Anticommutation bounds for Ising bonds with mixed axes on a polyhedron of 8 triangles and 6 quadrilaterals

With Pauli matrices X, Y, Z on 12 sites, H is the sum of
XᵢXⱼ on i–j = 1–2, 2–10, 3–4, 3–10, 3–11, 4–5, 4–11, 6–9, 7–8, 8–9, 8–12, 9–10
ZᵢZⱼ on i–j = 1–6, 1–9, 2–3, 3–6, 5–6, 5–7, 6–7, 7–9, 7–11, 10–11, 10–12, 11–12
Bound its lowest eigenvalue E₀.

Bounds, including those on the stars' eigenvalues, are rounded outwards (lower ones down, upper ones up). Percentages come from the printed bounds.

The 24 terms alone give E₀ ≥ −24×1 = −24. If strings P anticommute in pairs, (Σ cP)² = Σ c². Split H into such groups, and add up their minima:
  X₁X₂ + Z₁Z₆ ≥ −√2
  X₂X₁₀ + Z₁₀Z₁₁ ≥ −√2
  X₃X₄ + Z₂Z₃ ≥ −√2
  X₃X₁₀ + Z₁₀Z₁₂ ≥ −√2
  X₃X₁₁ + Z₃Z₆ ≥ −√2
  X₄X₅ + Z₅Z₆ ≥ −√2
  X₄X₁₁ + Z₇Z₁₁ ≥ −√2
  X₆X₉ + Z₆Z₇ ≥ −√2
  X₇X₈ + Z₅Z₇ ≥ −√2
  X₈X₉ + Z₇Z₉ ≥ −√2
  X₈X₁₂ + Z₁₁Z₁₂ ≥ −√2
  X₉X₁₀ + Z₁Z₉ ≥ −√2
So E₀ ≥ −12×√2 ≥ −16.971.

Or split H into stars, each with half of each of one site's bonds. Their lowest eigenvalues are at least −1.119 for {1,2,5,12}, −1.803 for {3,9,10,11}, −1.5 for {4,8} and −2.062 for {6,7}, so E₀ ≥ −18.812.

From above, take a stabilizer state with X₁X₂ = X₂X₁₀ = X₃X₄ = X₃X₁₀ = X₆X₉ = X₈X₉ = X₉X₁₀ = Z₅Z₇ = Z₇Z₁₁ = Z₁₁Z₁₂ = −1. The other 14 terms average 0, as each anticommutes with one of these (X₃X₁₁ with Z₇Z₁₁, X₄X₅ with Z₅Z₇, X₄X₁₁ with Z₇Z₁₁, X₇X₈ with Z₅Z₇, X₈X₁₂ with Z₁₁Z₁₂, Z₁Z₆ with X₁X₂, Z₁Z₉ with X₁X₂, Z₂Z₃ with X₁X₂, …). So E₀ ≤ −10×1 = −10.

A Lanczos vector on 4096 states certifies E₀ ≤ −12.62394. Relative to that upper bound, the groups are 34% off, the stars 49% and the stabilizer state 21%. A moment bound minimizes ⟨H⟩ requiring only ⟨O†O⟩ ≥ 0, for O in the span of 1 and:
  the 36 single Paulis (156 moments after symmetry): E₀ ≥ −19.371, 53% off
  the 24 terms, knowing only which anticommute (Lovász): E₀ ≥ −16.971, 34% off
  the terms, with their true products (248 moments): E₀ ≥ −13.954, 11% off
  + all strings on a site or bond (2689 moments, 6 s): E₀ ≥ −12.964, 2.7% off
  + products of touching terms (3804 moments, 14 s): E₀ ≥ −12.677, 0.42% off

Uncertified means of each type of term:
term | Lovász | last relaxation | a ground state
XX | −0.707 | −0.620 | −0.624
ZZ | −0.707 | −0.436 | −0.428